A one-dimensional cluster ABCD with contact forces

The real line holds one particle A of mass 1, one particle B of mass 2, one particle C of mass 1 and a fixed centre D. H = Σpᵢ²/2mᵢ + Σgᵢⱼδ(xᵢ − xⱼ) over six pairs (ħ = 1), where g(AB) = −2, g(AC) = −4, g(AD) = −4, g(BC) = −3, g(BD) = −2 and g(CD) = −3. Is ABCD stable, and where is the bottom E of its spectrum?

Decimal bounds, including those on the margin of stability, are rounded outwards (lower ones down, upper ones up). Percentages come from the printed bounds.

A pair of reduced mass μ has the cusp exp(−κ|x|), with κ = −μg: κ(AB) = 2 × 2/3 = 4/3, κ(AC) = 4 × 1/2 = 2, κ(AD) = 4 × 1 = 4, κ(BC) = 3 × 2/3 = 2, κ(BD) = 2 × 2 = 4 and κ(CD) = 3 × 1 = 3. So AB is bound at −½ × 4/3 × 2 = −4/3, AC is bound at −½ × 2 × 4 = −4, AD is bound at −½ × 4 × 4 = −8, BC is bound at −½ × 2 × 3 = −3, BD is bound at −½ × 4 × 2 = −4 and CD is bound at −½ × 3 × 3 = −9/2.

Share each particle's kinetic energy equally among its attractive pairs (three for A, three for B, three for C), which then have reduced masses μ(AB) = 2, μ(AC) = 3/2, μ(AD) = 3, μ(BC) = 2, μ(BD) = 6 and μ(CD) = 3. That gives E ≥ −Σμg²/2 = −149/2 = −74.5000.

Barta: E is at least the least Hψ/ψ of any positive ψ. The product ψ of the six cusps cancels every δ, and decays in each gap at the rate a = Σκ of the pairs spanning it. With vᵢ = −∂ᵢ ln ψ/mᵢ, the twelve orderings up to reflection have
ordering | a | v | Hψ/ψ = −Σ½mv² | probability
ABCD | 22/3, 12, 11 | −22/3, −7/3, 1, 0 | −197/6 | 31/528
ABDC | 22/3, 12, 7 | −22/3, −7/3, 0, 7 | −341/6 | 31/336
ACBD | 22/3, 31/3, 11 | −22/3, −3, −1/3, 0 | −63/2 | 3/44
ACDB | 22/3, 31/3, 22/3 | −22/3, −3, 0, 11/3 | −269/6 | 9/88
ADBC | 22/3, 31/3, 7 | −22/3, 0, 5/3, 7 | −325/6 | 3/28
ADCB | 22/3, 31/3, 22/3 | −22/3, 0, 3, 11/3 | −269/6 | 9/88
BACD | 22/3, 12, 11 | −11/3, −14/3, 1, 0 | −149/6 | 31/528
BADC | 22/3, 12, 7 | −11/3, −14/3, 0, 7 | −293/6 | 31/336
BCAD | 22/3, 31/3, 11 | −11/3, −3, −2/3, 0 | −109/6 | 3/44
BDAC | 22/3, 31/3, 7 | −11/3, 0, 10/3, 7 | −87/2 | 3/28
CABD | 7, 31/3, 11 | −7, −10/3, −1/3, 0 | −181/6 | 1/14
CBAD | 7, 31/3, 11 | −7, −5/3, −2/3, 0 | −55/2 | 1/14
The least value, in ABDC, proves E ≥ −341/6 ≥ −56.8334. The probabilities go as 1/Πa, and averaging gives E ≤ −18607/462 ≤ −40.2748.

The v need not be a gradient. Squaring ∂ᵢ + mᵢvᵢ proves E ≥ −max Σ½mv² whenever the separation speeds of two neighbours, before and after their exchange, add up to at least −2g: 4 for AB, 8 for AC, 8 for AD, 6 for BC, 4 for BD and 6 for CD. The centre D keeps v = 0. The optimum rounds to this, with v reversed and negated in mirror images.
ordering | v | Σ½mv²
ABCD | −7.87, −3.28, −0.5, 0 | 41.85185
ABDC | −6.62, −2.19, 0, 5.5 | 41.8333
ACBD | −8.14, −4, −0.78, 0 | 41.7382
ACDB | −7.37, −2.95, 0, 3.22 | 41.8781
ADBC | −5.82, 0, 1.81, 6.57 | 41.79475
ADCB | −6.13, 0, 3.05, 4.29 | 41.8438
BACD | −5.07, −5.66, −0.38, 0 | 41.7949
BADC | −4.02, −4.45, 0, 5.62 | 41.85385
BCAD | −5.44, −4.59, −1.87, 0 | 41.8761
BDAC | −3.18, 0, 3.55, 7.13 | 41.8321
CABD | −8.05, −4.19, −0.82, 0 | 41.8517
CBAD | −7.96, −2.81, −2.18, 0 | 41.9531
In ADBC, for instance, AD has 5.82 + 2.18 = 8 with DABC, DB has 1.81 + 2.19 = 4 with ABDC and BC has 4.76 + 1.24 = 6 with ADCB. Hence E ≥ −41.9531.

For an upper bound, let the rate in a gap depend freely on the two groups that it separates: a = 6.9 for A–BCD, 7.7 for B–ACD, 6.7 for C–ABD, 12.8 for D–ABC, 12.4 for AB–CD, 10.5 for AC–BD and 11.1 for AD–BC.
ordering | probability, rounded to sum to 1 | v | Σ½mv² | contacts Σga
ABCD | 0.0554 | −6.9, −2.75, −0.4, 0 | 31.45 | −13.8 − 37.2 − 38.4 = −89.4
ABDC | 0.1059 | −6.9, −2.75, 0, 6.7 | 53.81 | −13.8 − 24.8 − 20.1 = −58.7
ACBD | 0.0654 | −6.9, −3.6, −1.15, 0 | 31.61 | −27.6 − 31.5 − 25.6 = −84.7
ACDB | 0.1088 | −6.9, −3.6, 0, 3.85 | 45.11 | −27.6 − 31.5 − 15.4 = −74.5
ADBC | 0.1183 | −6.9, 0, 2.2, 6.7 | 51.09 | −27.6 − 22.2 − 20.1 = −69.9
ADCB | 0.1029 | −6.9, 0, 3.4, 3.85 | 44.41 | −27.6 − 33.3 − 23.1 = −84
BACD | 0.0497 | −3.85, −4.7, −0.4, 0 | 25.95 | −15.4 − 49.6 − 38.4 = −103.4
BADC | 0.0949 | −3.85, −4.7, 0, 6.7 | 48.31 | −15.4 − 49.6 − 20.1 = −85.1
BCAD | 0.0555 | −3.85, −3.4, −1.7, 0 | 22.05 | −23.1 − 44.4 − 51.2 = −118.7
BDAC | 0.1120 | −3.85, 0, 3.8, 6.7 | 44.49 | −15.4 − 42 − 26.8 = −84.2
CABD | 0.0674 | −6.7, −3.8, −1.15, 0 | 30.99 | −26.8 − 21 − 25.6 = −73.4
CBAD | 0.0638 | −6.7, −2.2, −1.7, 0 | 28.73 | −20.1 − 22.2 − 51.2 = −93.5
The unrounded entries give E ≤ −40.8398, and sums of 3, 8 and 24 such functions give −40.9011, −41.0947 and −41.2589 (1.1 s).

Against E ≤ −41.2589, relative gaps are 81% for shared kinetic energy, 38% for Barta and 1.4% for the unrounded v, whose bound is −41.8394 (30 ms). Uncertified, the optimum's multipliers (and the trial state) give probability 0.137 (0.125) to ADBC, 0.123 (0.117) to BDAC and 0.127 (0.115) to ABDC, the trial state's three likeliest orderings, while ⟨δ⟩ is 3.81 (3.69) for AB, 3.81 (3.70) for AC, 5.51 (5.40) for AD, 3.97 (3.86) for BC, 5.89 (5.94) for BD and 5.03 (4.95) for CD.

The same bound on the fragments gives thresholds of at least −22.4822 for B + ACD, at least −17.0962 for C + ABD, at least −15.9779 for A + BCD, −11 for AD + BC, at least −10.9631 for D + ABC, −8 for AC + BD and −35/6 for AB + CD. So ABCD is stable, by at least 18.7767, or about 46% of |E|.